Casimir bounds for Mn₇ as a wheel of 6 with spokes to alternate sites

Sites 1, 3, 4 are Mn³⁺ (s = 2); sites 2, 5, 6, 7 are Mn⁴⁺ (s = 3/2). H = Σ J Sᵢ·Sⱼ over 9 bonds (model values, cm⁻¹):
J = 60 on 1–2, 1–6, 2–3, 4–5
J = 40 on 1–7, 3–7
J = 30 on 5–7
J = 10 on 3–4, 5–6
Bound E₀, the lowest of its 32,000 energies, by splitting H into solvable pieces.

Bounds, including those in the coupled state's steps, are rounded outwards (lower ones down, upper ones up). Gaps, the slack and its shares come from the printed numbers.

If H is a sum of pieces, E₀ is at least the sum of their lowest eigenvalues. S(A) sums the spins on the sites A, so S(A)² = Σ s(s+1) + 2Σ Sᵢ·Sⱼ. Two such spins of sizes a and b, coupled to c (written a ⊗ b → c), have S(A)·S(B) = [c(c+1) − a(a+1) − b(b+1)]/2.

Minimizing each bond, E₀ ≥ −4×60×(3/2)×(2 + 1) − 2×40×(3/2)×(2 + 1) − 10×2×(2 + 1) − 10×(3/2)×(3/2 + 1) − 30×(3/2)×(3/2 + 1) = −1650. That would need S₃·S(2,4,7) = −2×4.5 − 6 = −15, below its minimum −12.

A star is a site with some of its neighbours. A linear program shares the couplings among stars:
  40 S₁·S(2,6,7) ≥ −40×2×(9/2 + 1) = −440
  10 S₃·S(2,4,7) ≥ −10×2×(5 + 1) = −120
  10 S₅·S(4,6,7) ≥ −10×(3/2)×(5 + 1) = −90
  20 S₂·S(1,3) ≥ −20×(3/2)×(4 + 1) = −150
  30 S₃·S(2,7) ≥ −30×2×(3 + 1) = −240
  20 S₅·S(4,7) ≥ −20×(3/2)×(7/2 + 1) = −135
  20 S₁·S₆ ≥ −20×(3/2)×(2 + 1) = −90
  30 S₄·S₅ ≥ −30×(3/2)×(2 + 1) = −135
Pairs in several pieces get their full J: 40 + 20 = 60 on 1–2, 1–6; 30 + 20 + 10 = 60 on 2–3, 4–5; 30 + 10 = 40 on 3–7; 20 + 10 = 30 on 5–7. So E₀ ≥ −440 − 120 − 90 − 150 − 240 − 135 − 90 − 135 = −1400. Bicliques such as S(1,3)·S(2,7) gain nothing.

Any state's mean energy bounds E₀ from above. A collinear state with 2, 4, 6, 7 down satisfies every bond and gives −4×180 − 2×120 − 67.5 − 40 − 22.5 = −1090. In a coupled state Sᵢ acts as gᵢS(A) (projection theorem), with g = 1 at first. Joining A to B adds the energy K times the product S(A)·S(B), where K = Σ J gᵢgⱼ over the bonds between them:
  Align S(2,6,7) to 9/2: g = 1/3.
  Align S(3,5) to 7/2: g = 3/7 for s = 3/2 and 4/7 for s = 2.
  S₁ with S(2,6,7), 2 ⊗ 9/2 → 5/2: product (8.75 − 6 − 24.75)/2 = −11, K = 2×60×(1/3) + 40×(1/3) = 160/3, energy −1760/3; g scales by (6 − 11)/8.75 = −4/7 and 11/7.
  S(1,2,6,7) with S₄, 5/2 ⊗ 2 → 9/2: product (24.75 − 8.75 − 6)/2 = 5, K = 0, energy 0; g scales by (8.75 + 5)/24.75 = 5/9 and 4/9.
  S(1,2,4,6,7) with S(3,5), 9/2 ⊗ 7/2 → 1: product (2 − 24.75 − 15.75)/2 = −19.25, K = 60×(55/189)×(4/7) + 10×(4/9)×(4/7) + 60×(3/7)×(4/9) + 10×(55/189)×(3/7) + 40×(55/189)×(4/7) + 30×(55/189)×(3/7) > 35.585, energy < −685.0.
So E₀ ≤ −1760/3 − 685.0 < −1271.6, with S = 1.

method | certified E₀ | relative gap to −1327.7
9 bonds | ≥ −1650.0 | 24%
+ 19 stars | ≥ −1400.0 | 5.4%
+ 3 bicliques | ≥ −1400.0 | 5.4%
+ mixtures of S(A)², S(B)², S(A)·S(B) (0.1 s) | ≥ −1400.0 | 5.4%
SDP, ⟨O†O⟩ ≥ 0 for O linear in the spins (21 moments, <0.1 s) | ≥ −1727.9 | 30%
SDP, O quadratic (252 moments, <0.1 s) | ≥ −1331.1 | 0.26%
collinear | ≤ −1090.0 | 18%
coupled | ≤ −1271.6 | 4.2%
diagonalization (blocks ≤ 664, 0.3 s) | −1327.8 to −1327.7 | 0

Uncertified ⟨Sᵢ·Sⱼ⟩ in the ground state (coupled state in brackets): −3.50 (−3.67) on 1–2, −3.93 (−3.67) on 1–6, −3.33 (−3.67) on 1–7, −3.81 (−3.20) on 2–3, −3.79 (−4.89) on 3–4, −3.66 (−3.20) on 3–7, −4.17 (−3.67) on 4–5, −1.93 (−2.40) on 5–6, −2.22 (−2.40) on 5–7. The last split's slack, −1327.7 + 1400 = 72.3, divides among its pieces by how far their means in that state (from unrounded correlations) exceed their minima:
piece | mean | minimum | share
30 S₃·S(2,7) | −224.2 | −240 | 22%
20 S₁·S₆ | −78.6 | −90 | 16%
30 S₄·S₅ | −125.1 | −135 | 14%
40 S₁·S(2,6,7) | −430.2 | −440 | 14%
10 S₃·S(2,4,7) | −112.6 | −120 | 10%
20 S₅·S(4,7) | −127.7 | −135 | 10%
10 S₅·S(4,6,7) | −83.2 | −90 | 9%
20 S₂·S(1,3) | −146.2 | −150 | 5%

Diagonalization finds S = 1 for the ground state. It puts other total spins, led by 2, above −1271.4, so at least 56.3 cm⁻¹ higher.